Bounds on the charge gap of tropone in the Pariser–Parr–Pople model

The molecule is C₇H₆O, with the SMILES O=C1C=CC=CC=C1. Its eight heavy atoms, numbered in that order, have one π orbital each, and the eight bonds are 1–2–…–8 and 2–8. The Hamiltonian is H = −t Σ hᵢⱼ + Σ εᵢnᵢ + U Σ nᵢ↑nᵢ↓ + Σ Vᵢⱼ(nᵢ − 1)(nⱼ − 1), where hᵢⱼ = Σσ (c†ᵢσ cⱼσ + h.c.) hops along a bond. Here t = 2.4 eV and U = 11.26 eV. The site energy εᵢ is −4 eV on oxygen 1, and 0 elsewhere. The geometry is idealized as flat, with bonds of 1.4 Å, regular rings and radial bonds from the rings. The last sum has each pair of atoms once. At r Å apart, Vᵢⱼ is Ohno's form U/√(1 + (Ur/14.4)²) rounded to 0.01 eV, which at the shortest distances gives 7.59 eV at 1.40 Å, 5.35 eV at 2.37 Å and 5.09 eV at 2.523 Å.

E(N) is the lowest energy of this finite lattice model with N π electrons and any spin. We bound Δ = E(9) + E(7) − 2E(8), the model's ionization energy less its electron affinity.

Bounds are rounded outwards (lower ones down, upper ones up). Differences and percentages come from the printed numbers.

The Hückel levels are −5.8054, −4.2631, −2.9928, −2.2401, 1.0681, 1.3718, 4.3247 and 4.5368 eV, so eight free electrons close a shell below a gap of 3.3082 eV. Atom by atom, the frontier orbitals are (0.49, −0.36, −0.41, −0.03, 0.39, 0.39, −0.03, −0.41) at −2.2401 eV and (0, 0, 0.52, −0.23, −0.42, 0.42, 0.23, −0.52) at 1.0681 eV. The interaction alone is least for occupations such as 11111110, 11111111 and 21111111, with 7, 8 and 9 electrons.

energy | N = 7 | N = 8 | N = 9 | second difference
free electrons | −28.3627 | −30.6028 | −29.5347 | 3.3082
least interaction energy | 0 | 0 | 11.26 | 11.26
best determinant found (upper bounds) | −22.078 | −20.943 | −12.615 | 7.193
Lanczos vector (upper bounds) | −23.020 | −22.051 | −13.429 | 7.653

The Lanczos vectors have spins 1/2, 0 and 1/2. To prove Δ > 0, lower bounds on E(7) and E(9) must add up to more than 2×(−22.051) = −44.102 eV. For each N we minimize ⟨H⟩ over moments for which ⟨A†B⟩ is a positive semidefinite matrix and ⟨A†(Σnᵢ − N)⟩ = 0, averaging over the symmetry (3↔8, 4↔7, 5↔6), and verify the dual solution in interval arithmetic. For N = 7 and 9 every multiplet has a member with total Sᶻ = ½, so that is fixed too. Rung 0 draws A and B from 1, cᵢσ, nᵢ, nᵢ↑nᵢ↓, cᵢ↑cᵢ↓ and the spins Sᵢ, and each later rung adds a family, all together with adjoints, spin-rotated images and i ↔ j.

rung | added | most moments | seconds | E(7) ≥ | E(8) ≥ | E(9) ≥ | Δ ≥ | Δ ≤
0 | – | 214 | 0.2 | −28.912 | −27.912 | −18.834 | −3.644 | 19.375
1 | nᵢ↓cᵢ↑ on the 8 atoms | 304 | 0.3 | −26.100 | −24.974 | −16.551 | 1.451 | 13.499
2 | c†c and cc on all 28 pairs (the D, Q and G conditions) | 1804 | 38 | −23.263 | −22.281 | −13.676 | 7.163 | 8.113
3 | Sᶻᵢcⱼ↑ + S⁻ᵢcⱼ↓ on the 8 bonds | 2008 | 47 | −23.263 | −22.278 | −13.676 | 7.163 | 8.107
4 | nᵢcⱼ↑ on the 8 bonds | 2391 | 54 | −23.257 | −22.263 | −13.668 | 7.177 | 8.077
5 | c†ⱼ↓cᵢ↑cᵢ↓ on the 8 bonds | 2917 | 71 | −23.235 | −22.244 | −13.648 | 7.219 | 8.039
6 | Sᶻᵢcₖ↑ + S⁻ᵢcₖ↓ on the 9 pairs i, k two bonds apart | 3724 | 110 | −23.217 | −22.226 | −13.632 | 7.253 | 8.003

Rung 1 is the first to prove Δ > 0. By the last, eight electrons are favoured over both 7 and 9 for every chemical potential between −22.051 + 23.217 = 1.166 and −13.632 + 22.051 = 8.419 eV. From rung 2 on, the interaction provably widens the free gap of 3.3082 eV. Rung 5 shows that the determinants' 7.193 eV is too low. The last brackets on the three energies are 0.197, 0.175 and 0.203 eV wide, which makes that on Δ 0.750 eV wide, or 9.8% of the trial states' |Δ|.

Rung 5 gives these bounds when it is told less about the sector.

rung 5 with | E(7) ≥ | E(8) ≥ | E(9) ≥ | Δ ≥ | Δ ≤
no condition on Sᶻ | −23.324 | −22.244 | −13.768 | 7.010 | 8.039
only ⟨Σnᵢ⟩ = N | −23.325 | −22.246 | −13.771 | 7.006 | 8.043

These are some of the last rung's uncertified moments, with the symmetry-averaged trial states' in brackets.

moment | N = 7 | N = 8 | N = 9
⟨n₁⟩ | 1.081 (1.084) | 1.526 (1.531) | 1.732 (1.739)
⟨n₂⟩ | 0.852 (0.854) | 0.760 (0.745) | 0.717 (0.694)
⟨n₃⟩ | 0.817 (0.816) | 0.933 (0.938) | 1.149 (1.169)
⟨n₄⟩ | 0.876 (0.876) | 0.958 (0.957) | 1.000 (0.981)
⟨n₅⟩ | 0.841 (0.839) | 0.966 (0.967) | 1.126 (1.134)
Σ⟨nᵢ↑nᵢ↓⟩ | 1.045 (1.111) | 1.647 (1.699) | 2.248 (2.330)